Delsarte–Yudin bounds for 114 particles on the sphere S¹⁸ with the Yukawa repulsion exp(−2r)/r

N = 114 classical particles lie on the unit sphere in ℝ¹⁹, and r is the chord between two. The energy E sums exp(−2r)/r over all 6441 pairs, and E₀ is its minimum.

Bounds are rounded outwards (lower ones down, upper ones up). Gaps come from the printed bounds.

Write exp(−2r)/r as f(t), with t = x·y = 1 − r²/2. The zonal polynomials of S¹⁸ are P₁ = t, P₂ = (19t² − 1)/18, P₃ = (7t³ − t)/6, P₄ = (161t⁴ − 42t² + 1)/120, … By the addition theorem, each structure factor S_k = 1 + (1/57) Σ_pairs P_k(t) is a sum of squares. For h = Σ c_k P_k,
E = 6498 c₀ − 57 h(1) + Σ_pairs (f − h) + 57 Σ_(k≥1) c_k S_k,
so E₀ ≥ 6498 c₀ − 57 h(1) if h ≤ f and c₁, c₂, … ≥ 0.

Where should h touch f? The uniform moments are ⟨t^j⟩ = 0, 1/19, 0, 1/133, … If S₁ to S_m vanished, a particle's 113 partners would have Σ t^j = 114⟨t^j⟩ − 1 = −1, 5, −1, −1/7, … up to j = m. Rule m, the Gauss or Radau quadrature for these sums, puts w partners at each root t of a polynomial. As f's derivatives are nonnegative, its Hermite interpolant there is an h ≤ f. Each has c_k ≥ 0, and proves E₀ ≥ 57 Σ w f. The last column is the rule's own 1 + Σ w P_(m+1)(t), which no real configuration can make negative. All entries are calculated from the unrounded t and w.
m | polynomial | t (w) | f(t) | lower bound | S_(m+1)
1 | 113t + 1 | −0.009 (113) | 0.04109 | 264.6 | −5.3
2 | (t + 1)(28t − 1) | −1 (4.86), 1/28 (108.14) | 0.009158, 0.04479 | 278.5 | −4.5
3 | 47t² + 9t − 2 | −0.323 (34.91), 0.132 (78.09) | 0.02375, 0.05439 | 289.346 | 0.73
At m = 4 the rule needs w = −1.2 at t = −1. Rule 3 has S₅ = 1.4, S₆ = 1.1, S₇ = 0.86, S₈ = 0.99, S₉ = 1.0, and nothing negative up to k = 16, so by duality those degrees add nothing.

For an explicit h of degree 3, round the nodes to −0.3, −0.3, 0.1, 0.1 (doubled where h is tangent). Calculated unrounded and shown to 7 decimals, f's divided differences are
order 0: 0.0246579, 0.0246579, 0.0509365, 0.0509365
order 1: 0.0400681, 0.0656966, 0.1042298
order 2: 0.0640712, 0.0963328
order 3: 0.080654
h = 0.0246579 + 0.0400681(t + 0.3) + 0.0640712(t + 0.3)² + 0.080654(t + 0.3)²(t − 0.1)
= 0.0417188 + 0.0809305t + 0.1043982t² + 0.080654t³
= 0.0472135 + 0.0924525 P₁ + 0.0989036 P₂ + 0.069132 P₃.
Here f − h = (t + 0.3)²(t − 0.1)² f⁽⁴⁾(ξ)/24 ≥ 0, h(1) = 0.3077016 and E₀ ≥ 289.25.

The best of 231 numerical descents has, numerically, 114 inequivalent sites, with t from −0.511 to 0.278. Its verified energy gives 289.346 ≤ E₀ ≤ 289.978. Random positions average 310.91, so the correlation energy (the amount that the upper bound saves) is 20.93. Relative to the correlation energy, the gap is 121% at degree 1, 55% at 2 and 3.0% at 3.

Of the remaining gap of 0.632, Σ (f − h) supplies 89.3% (all shares are uncertified, and from unrounded values). Here the trial's pairs are assigned to the relaxed optimum's nearest shell in t:
r | partners, relaxed | partners, trial | share of gap
1.318 | 78.1 | 79.21 | 58.1%
1.627 | 34.9 | 33.79 | 31.2%
The S_k supply 10.7%. Forbidding P_k at degree 3 adds the last column to the relative gap. A 0 means zero within the solvers' tolerance.
k | c_k | relaxed S_k | trial S_k | share of gap | loss
1 | 0.0932 | 0 | 1.2×10⁻⁷ | under 0.1% | 737%
2 | 0.102 | 0 | 0.00057 | 0.5% | 118%
3 | 0.0718 | 0 | 0.016 | 10.2% | 51%

No slack term can exceed the gap, so a ground state has every r ≥ 0.44 (by interval bounds on the last f − h; the trial's least is 1.202) and S₁ ≤ 0.632/(57c₁) ≤ 0.12, or |Σx| ≤ 3.7.